Heat-bath dynamics of the paths of a 4-state Markov chain

A doubly infinite sequence of the letters a, b, c, d is a stationary Markov chain, whose transition matrix is [[1,1,2,0], [2,0,0,2], [1,3,0,0], [1,2,0,1]]/4. At rate 1 each site is redrawn given all the others. Bound the generator's gap Δ in equilibrium.

All bounds are rounded outwards (lower ones down, upper ones up). The percentage width comes from the printed bounds, as does the percentage after “at least”, which is rounded down.

Minus the generator is H = Σhᵢ, with projectors hᵢ = 1 − (conditional average over site i). In each context, with a dot for that site, the odds of a:b:c:d are
1:2:2:0 in a·a
1:0:6:0 in a·b
1:0:0:1 in b·a
1:0:0:2 in b·b d·b
1:6:0:0 in c·a
1:4:0:1 in d·a
0:4:0:1 in d·d
Elsewhere its value is forced.
The moves connect all fillings of 4 or more sites, so only constants are invariant.

Path coupling gives Δ ≥ κ if a one-site difference between two copies always heals faster, by κ, than it spreads. The same update rule extends to forbidden configurations, so the copies may pass through those. The difference heals at rate 1, and spreads at the total variation by which it shifts a neighbour's law. When the site beyond is a, b, c, d, that is:
difference | left | right | worst total
a/b | 16/35, 1/6, 6/7, 2/3 | 4/5, 6/7, 0, 1 | 13/7
a/c | 4/5, 1/2, 6/7, 5/6 | 16/35, 6/7, 0, 0 | 12/7
a/d | 3/5, 1/2, 1/7, 1/6 | 13/30, 6/7, 0, 1/5 | 51/35
b/c | 6/7, 2/3, 0, 2/3 | 6/7, 2/3, 0, 1 | 13/7
b/d | 1, 1/3, 1, 4/5 | 2/3, 0, 0, 4/5 | 9/5
c/d | 1, 1, 1, 1 | 4/21, 2/3, 0, 1/5 | 5/3
So κ = 1 − 13/7 = −6/7, which fails.

On 2 free sites (in parentheses) between fixed ones, the slowest blocks of H are
a(aa,ac,ba,bd,ca)b: [[174,−90,−42,0,−42], [−15,15,0,0,0], [−21,0,133,−70,−42], [0,0,−35,35,0], [−21,0,−42,0,63]]/105, characteristic polynomial x(7x² − 14x + 5)(5x² − 10x + 1), eigenvalues 0, (5 − 2√5)/5, (7 − √14)/7, (7 + √14)/7, (5 + 2√5)/5
b(aa,ac,da,dd)b: [[57,−36,−21,0], [−6,6,0,0], [−21,0,49,−28], [0,0,−14,14]]/42, characteristic polynomial x(x − 1)(21x² − 42x + 5), eigenvalues 0, (21 − 4√21)/21, 1, (21 + 4√21)/21
c(aa,ac,ba,bd)b: [[36,−18,−18,0], [−3,3,0,0], [−3,0,17,−14], [0,0,−7,7]]/21, characteristic polynomial x(x − 1)(147x² − 294x + 25), eigenvalues 0, (21 − √366)/21, 1, (21 + √366)/21
d(aa,ac,ba,bd,da,dd)b: [[355,−180,−140,0,−35,0], [−30,30,0,0,0,0], [−35,0,210,−140,−35,0], [0,0,−70,112,0,−42], [−35,0,−140,0,315,−140], [0,0,0,−168,−70,238]]/210, characteristic polynomial x(x − 1)²(x − 2)(63x² − 126x + 11), eigenvalues 0, (21 − 2√91)/21, 1 (×2), (21 + 2√91)/21, 2

The transfer matrix on a, b, c, d is [[1,1,2,0], [2,0,0,2], [1,3,0,0], [1,2,0,1]]/4. From (x − 1)(32x³ + 16x² + 2x − 1) = 0 its top eigenvalue is 1, with left vector (16, 15, 8, 10) and right (1, 1, 1, 1). So P(aa) = 4/49, P(ab) = 4/49, P(ac) = 8/49, P(ba) = 15/98, P(bd) = 15/98, P(ca) = 2/49, P(cb) = 6/49, P(da) = 5/98, P(db) = 5/49, P(dd) = 5/98.

Upper bounds. A test function Σₓe^(ikx)uₓ gives Δ ≤ f/S, its Dirichlet form over its variance, per site. Below, [w] is 1 where the string w occurs and 0 elsewhere. For u = [b] at k = π, f sums probability × rate × |change|² over one direction of each move that contributes: (c→b)a 2/49 × 2/5 × 1; a(b→a)a 2/49 × 1/5 × 1; c(b→a)a 3/49 × 1/7 × 1; d(b→a)a 5/98 × 1/6 × 1; d(d→b)a 5/392 × 2/3 × 1; d(d→b)d 5/392 × 4/5 × 1. S is the Fourier sum of the covariances at all distances. The best few distinct bounds from each length of string, with k the best multiple of π/2 or π/3 for each u:
u | mean | covariance at distance 0, 1, … | k | S | f | Δ ≤
[b] | 15/49 | 510/2401, −225/2401, 405/19208 | π | 390/931 | 311/5145 | 0.145
[c] | 8/49 | 328/2401, −64/2401, −15/2401 | 2π/3 | 120/631 | 72/1715 | 0.221
[b] − [c] | 1/7 | 22/49, −1/7, 11/392 | π | 14/19 | 139/1029 | 0.184
[b] − [d] | 5/49 | 1200/2401, −515/2401, 220/2401 | π | 1040/931 | 0.172 | 0.154
[ac] | 8/49 | 328/2401, −64/2401, −15/2401 | 2π/3 | 120/631 | 72/1715 | 0.221
[cb] | 6/49 | 258/2401, −36/2401, −36/2401 | 2π/3 | 690/4417 | 9/343 | 0.168
Optimizing u on 2, 3, 4, 5 sites (6, 16, 41, 105 parameters, 0.07 s) gives Δ ≤ 0.0832, 0.0601, 0.0575, 0.0569 at k = 13π/16, 13π/16, 5π/6, 5π/6.

Lower bounds. Let εₘ be the least nonzero level of m consecutive terms with the worst fixed boundary. Terms more than 1 apart commute, so their products are ≥ 0, and ‖h‖ ≤ 1. Squaring the block and adding its translates, as Knabe did, then gives Δ ≥ (mεₘ − 1)/(m − 1), which no length below makes positive. More flexibly, a semidefinite program makes Σᵢⱼhᵢhⱼ/(m − |i − j|) − γΣhᵢ/m + Y⊗1 − 1⊗Y ≥ 0 on the block, where Y acts on the excited states of m − 1 terms, within each class of strings that they connect. Over all translates Y cancels and only distant products are missing, so H² ≥ γH and Δ ≥ γ.
m | largest matrix | εₘ ≥ | that boundary | unknowns in Y | γ | seconds
2 | 8 | 0.0889 | c…b | 12 | fails (≈ −0.65) | 0.04
3 | 21 | 0.0467 | b…d | 129 | fails (≈ −0.034) | 0.09
4 | 54 | 0.0127 | a…d | 986 | 0.0312 | 0.7
5 | 139 | 0.0170 | c…d | 6972 | 0.0535 | 68
6 | 357 | 0.0197 | a…d | – | not run | 0.3

What mattered at m = 4. Each version of that inequality is limited by a worst block state (uncertified), whose products at distance 0, 1, … add up to about the best γ, in units of its energy. With Y = 0 it has 13, 28, 37, 22% of its energy on successive terms, whereas Y forces equal shares.
version | % of its energy in the leading contexts | products by distance | γ
Y = 0 | d·d: 45, a·a: 13, b·a: 12, d·b: 11, the rest: 19 | 1.000, −1.318, 0.017, ≈0 | none
no products beyond distance 1 | a·a: 27, d·d: 17, a·b: 17, c·a: 16, the rest: 23 | 1.000, −1.238 | none
full | a·a: 28, c·a: 19, a·b: 16, d·d: 10, the rest: 27 | 1.0000, −1.1119, 0.1369, 0.0063 | 0.0312

So 0.0535 ≤ Δ ≤ 0.0569, a width of 6.0% of the upper bound. The level ε₆ ≤ 0.0198, with <1, 2, 18, 32, 34, 14% of its energy on successive terms, lies at least 62% below Δ: the ends put it inside the bulk gap.